Casimir bounds for Fe₈Cu₄ as a polyhedron of 16 triangles and 2 quadrilaterals

Sites 1, 3, 7, 11 are Cu²⁺ (s = 1/2); sites 2, 4, 5, 6, 8, 9, 10, 12 are Fe³⁺ (s = 5/2). H = Σ J Sᵢ·Sⱼ over 28 bonds (model values, cm⁻¹):
J = 40 on 1–6, 1–8, 3–4, 3–10, 4–11, 6–7, 7–8, 10–11
J = 30 on 2–5, 9–12
J = 20 on 1–2, 1–9, 2–3, 2–4, 2–6, 3–9, 4–5, 4–10, 5–6, 5–7, 5–11, 6–8, 7–12, 8–9, 8–12, 9–10, 10–12, 11–12
Bound E₀, the lowest of its 2.7×10⁷ energies, by splitting H into solvable pieces.

Bounds, including those in the coupled state's steps, are rounded outwards (lower ones down, upper ones up). Gaps, the slack and its shares come from the printed numbers.

If H is a sum of pieces, E₀ is at least the sum of their lowest eigenvalues. S(A) sums the spins on the sites A, so S(A)² = Σ s(s+1) + 2Σ Sᵢ·Sⱼ. Two such spins of sizes a and b, coupled to c (written a ⊗ b → c), have S(A)·S(B) = [c(c+1) − a(a+1) − b(b+1)]/2. Images are under the 8 symmetries generated by (1 3)(4 6)(7 11)(8 10), (1 7)(2 5)(3 11)(9 12) and (1 3)(2 9)(4 8)(5 12)(6 10)(7 11).

Minimizing each bond, E₀ ≥ −8×20×(1/2)×(5/2 + 1) − 8×40×(1/2)×(5/2 + 1) − 10×20×(5/2)×(5/2 + 1) − 2×30×(5/2)×(5/2 + 1) = −3115. That would need S₂·S(1,3,4,5,6) = −2×1.75 − 3×8.75 = −29.75, below its minimum −23.75.

A star is a site with some of its neighbours. A linear program shares the couplings among stars:
  20 S₁·S(2,6,8,9) ≥ −20×(1/2)×(10 + 1) = −110; likewise S₃·S(2,4,9,10), S₇·S(5,6,8,12) and S₁₁·S(4,5,10,12)
  5 S₄·S(2,3,10,11) ≥ −5×(5/2)×(6 + 1) = −87.5 [8 images]
  15 S₂·S(4,5,6) ≥ −15×(5/2)×(15/2 + 1) = −318.75; likewise S₅·S(2,4,6), S₉·S(8,10,12) and S₁₂·S(8,9,10)
  10 S₁·S(6,8) ≥ −10×(1/2)×(5 + 1) = −30; likewise S₃·S(4,10), S₇·S(6,8) and S₁₁·S(4,10)
Pairs in several pieces get their full J: 20 + 10 + 2×5 = 40 on 1–6; 15 + 5 = 20 on 2–4; 2×15 = 30 on 2–5; 4×5 = 20 on 4–10 (and pairs equivalent by symmetry). So E₀ ≥ −4×110 − 8×87.5 − 4×318.75 − 4×30 = −2535. No weights do better: ⟨Sᵢ·Sⱼ⟩ = −1.25 on 1–2; −1.5 on 1–6; −6.25 on 2–4; −8.75 on 2–5; −8.25 on 4–10 (and images) obeys all such inequalities at this energy. But it makes S(2,4,5)² = 26.25 + 2×(−2×6.25 − 8.75) = −16.25, below its minimum 0.75.

Adding triangles:
  5 S₁·S(2,6,8,9) ≥ −5×(1/2)×(10 + 1) = −27.5; likewise S₃·S(2,4,9,10), S₇·S(5,6,8,12) and S₁₁·S(4,5,10,12)
  10 S₁·S(2,6,8) ≥ −10×(1/2)×(15/2 + 1) = −42.5 [8 images]
  2.5 S(1,2,6)² ≥ 2.5×(1/2)×(3/2) = 1.875 [8 images]
  5 S(1,6,8)² ≥ 5×(1/2)×(3/2) = 3.75; likewise S(3,4,10)², S(4,10,11)² and S(6,7,8)²
  7.5 S(2,4,5)² ≥ 7.5×(1/2)×(3/2) = 5.625; likewise S(2,5,6)², S(8,9,12)² and S(9,10,12)²
Pairs in several pieces get their full J: 10 + 2×5 = 20 on 1–2; 3×10 + 2×5 = 40 on 1–6; 15 + 5 = 20 on 2–4; 2×15 = 30 on 2–5; 2×10 = 20 on 4–10 (and pairs equivalent by symmetry). Subtract the squares' s(s+1) terms, 40×0.75 + 170×8.75 = 1517.5. So E₀ ≥ −4×27.5 − 8×42.5 + 8×1.875 + 4×3.75 + 4×5.625 − 1517.5 = −1915. Bicliques such as S(1,3)·S(2,9) gain nothing.

S(A)², S(B)² and S(A)·S(B) commute, so mixed pieces are solvable too, bonded or not:
  2 S(1,6)·S(2,5,7,8) + 2.3 S(1,6)² + 0.4 S(2,5,7,8)² is least at 2 ⊗ 5 → 3: 2×(−12) + 2.3×6 + 0.4×30 = 1.8 [8 images]
  4 S₄·S(2,3,5,10,11) + 0.8 S(2,3,5,10,11)² is least at 5/2 ⊗ 11/2 → 3: 4×(−16.25) + 0.8×35.75 = −36.4 [4 images]
  19.8 S₁·S(2,6,8,9) + S(2,6,8,9)² is least at 1/2 ⊗ 4 → 7/2: 19.8×(−2.5) + 20 = −29.5 [4 images]
  −4.2 S(2,5)·S(1,7,8) + 1.5 S(2,5)² + 2.1 S(1,7,8)² is least at 4 ⊗ 7/2 → 15/2: −4.2×14 + 1.5×20 + 2.1×15.75 = 4.275 [4 images]
  −S₂·S(1,8,9) + 0.5 S(1,8,9)² is least at 5/2 ⊗ 5/2 → 5: −6.25 + 0.5×8.75 = −1.875 [8 images]
  9 S(2,5)·S(4,6) + 8.8 S(2,5)² is least at 3 ⊗ 5 → 2: 9×(−18) + 8.8×12 = −56.4 [2 images]
  −0.2 S₁·S₅ ≥ −0.2×(1/2)×(5/2) = −0.25; likewise S₁·S₁₂, S₂·S₇, S₂·S₁₁, S₃·S₅, S₃·S₁₂, S₇·S₉ and S₉·S₁₁
  −19.6 S₁·S₇ ≥ −19.6×(1/2)×(1/2) = −4.9; likewise S₃·S₁₁
Pairs in several pieces get their full J: 19.8 + 2 + 1.6 + 1 + 0.8 − 1 − 4.2 = 20 on 1–2; 2 + 1.6 + 0.8 − 0.2 − 4.2 = 0 on 1–5; 19.8 + 4.6 + 4.2 + 4 + 2×2 + 1.6 + 1 + 0.8 = 40 on 1–6; 2×4.2 + 4×2 + 2×1.6 − 19.6 = 0 on 1–7; 9 + 4 + 3×2 + 1 = 20 on 2–4; 17.6 + 2×3 + 2×1.6 + 4×0.8 = 30 on 2–5; 2 + 1.6 + 2×0.8 − 1 − 4.2 = 0 on 2–8; 2×2 − 4×1 = 0 on 2–9; 2×4 + 6×2 = 20 on 4–10 (and pairs equivalent by symmetry). Subtract the squares' s(s+1) terms, 48.8×0.75 + 117.2×8.75 = 1062.1. So E₀ ≥ 8×1.8 − 4×36.4 − 4×29.5 + 4×4.275 − 8×1.875 − 2×56.4 − 8×0.25 − 2×4.9 − 1062.1 = −1433.8.

Any state's mean energy bounds E₀ from above. A collinear state with 2, 5, 8, 10 down frustrates 1–6, 1–9, 2–5, 3–4, 3–9, 4–11, 6–7, 7–12, 9–12, 11–12 and gives −10×125 − 4×50 − 4×25 + 4×25 + 4×50 + 2×187.5 = −875. In a coupled state Sᵢ acts as gᵢS(A) (projection theorem), with g = 1 at first. Joining A to B adds the energy K times the product S(A)·S(B), where K = Σ J gᵢgⱼ over the bonds between them:
  Align S(1,3,12) to 7/2: g = 1/7 for s = 1/2 and 5/7 for s = 5/2.
  Align S(7,9,11) to 7/2: g = 1/7 for s = 1/2 and 5/7 for s = 5/2.
  S₂ with S₅, 5/2 ⊗ 5/2 → 3: product (12 − 8.75 − 8.75)/2 = −2.75, K = 30, energy −82.5; g scales by 1/2 and 1/2.
  S(2,5) with S₁₀, 3 ⊗ 5/2 → 11/2: product (35.75 − 12 − 8.75)/2 = 7.5, K = 0, energy 0; g scales by (12 + 7.5)/35.75 = 6/11 and 5/11.
  S(2,5,10) with S₄, 11/2 ⊗ 5/2 → 3: product (12 − 35.75 − 8.75)/2 = −16.25, K = 2×20×(3/11) + 20×(5/11) = 20, energy −325; g scales by (35.75 − 16.25)/12 = 13/8 and −5/8.
  S(2,4,5,10) with S₈, 3 ⊗ 5/2 → 11/2: product (35.75 − 12 − 8.75)/2 = 7.5, K = 0, energy 0; g scales by (12 + 7.5)/35.75 = 6/11 and 5/11.
  S(1,3,12) with S(7,9,11), 7/2 ⊗ 7/2 → 3: product (12 − 15.75 − 15.75)/2 = −9.75, K = 4×20×(1/7)×(5/7) + 30×(5/7)×(5/7) = 1150/49, energy −22425/98; g scales by 1/2 and 1/2.
  S(1,3,7,9,11,12) with S₆, 3 ⊗ 5/2 → 11/2: product (35.75 − 12 − 8.75)/2 = 7.5, K = 2×40×(1/14) = 40/7, energy 300/7; g scales by (12 + 7.5)/35.75 = 6/11 and 5/11.
  S(1,3,6,7,9,11,12) with S(2,4,5,8,10), 11/2 ⊗ 11/2 → 0: product (0 − 35.75 − 35.75)/2 = −35.75, K > 17.5721, energy < −628.20.
So E₀ ≤ −82.5 − 325 − 22425/98 + 300/7 − 628.20 < −1221.6, with S = 0.

method | certified E₀ | relative gap to −1330.7
28 bonds | ≥ −3115.0 | 134%
+ 252 stars | ≥ −2535.0 | 91%
+ 16 triangles | ≥ −1915.0 | 44%
+ 22 bicliques | ≥ −1915.0 | 44%
40 pieces as above | ≥ −1433.8 | 7.7%
best mixed pieces found on pairs, ≤ 6 connected sites, stars or bicliques (0.3 s) | ≥ −1432.2 | 7.6%
SDP, ⟨O†O⟩ ≥ 0 for O linear in the spins (15 moments, <0.1 s) | ≥ −1669.9 | 25%
SDP, O quadratic (310 moments, 0.3 s) | ≥ −1361.9 | 2.3%
collinear | ≤ −875.0 | 34%
coupled | ≤ −1221.6 | 8.2%
matrix-product state (80 multiplets kept, S = 0, 3 s) | ≤ −1330.7 | 0

Uncertified ⟨Sᵢ·Sⱼ⟩, averaged over images, in the matrix-product state (coupled state in brackets): −1.12 (−0.67) on 1–2, −0.12 (−0.05) on 1–6, −3.99 (−3.58) on 2–4, −3.24 (−3.86) on 2–5, −7.01 (−7.39) on 4–10. The last split's slack, −1330.7 + 1433.8 = 103.1, divides among its pieces by how far their means in that state (from unrounded correlations) exceed their minima:
piece | mean | minimum | share with images
−4.2 S(2,5)·S(1,7,8) + 1.5 S(2,5)² + 2.1 S(1,7,8)² | 10.6 | 4.275 | 25%
9 S(2,5)·S(4,6) + 8.8 S(2,5)² | −46.7 | −56.4 | 19%
−19.6 S₁·S₇ | 3.5 | −4.9 | 16%
−S₂·S(1,8,9) + 0.5 S(1,8,9)² | −0.1 | −1.875 | 14%
2 S(1,6)·S(2,5,7,8) + 2.3 S(1,6)² + 0.4 S(2,5,7,8)² | 3.3 | 1.8 | 12%
19.8 S₁·S(2,6,8,9) + S(2,6,8,9)² | −27.4 | −29.5 | 8%
4 S₄·S(2,3,5,10,11) + 0.8 S(2,3,5,10,11)² | −34.8 | −36.4 | 6%
−0.2 S₁·S₅ | −0.19 | −0.25 | <0.5%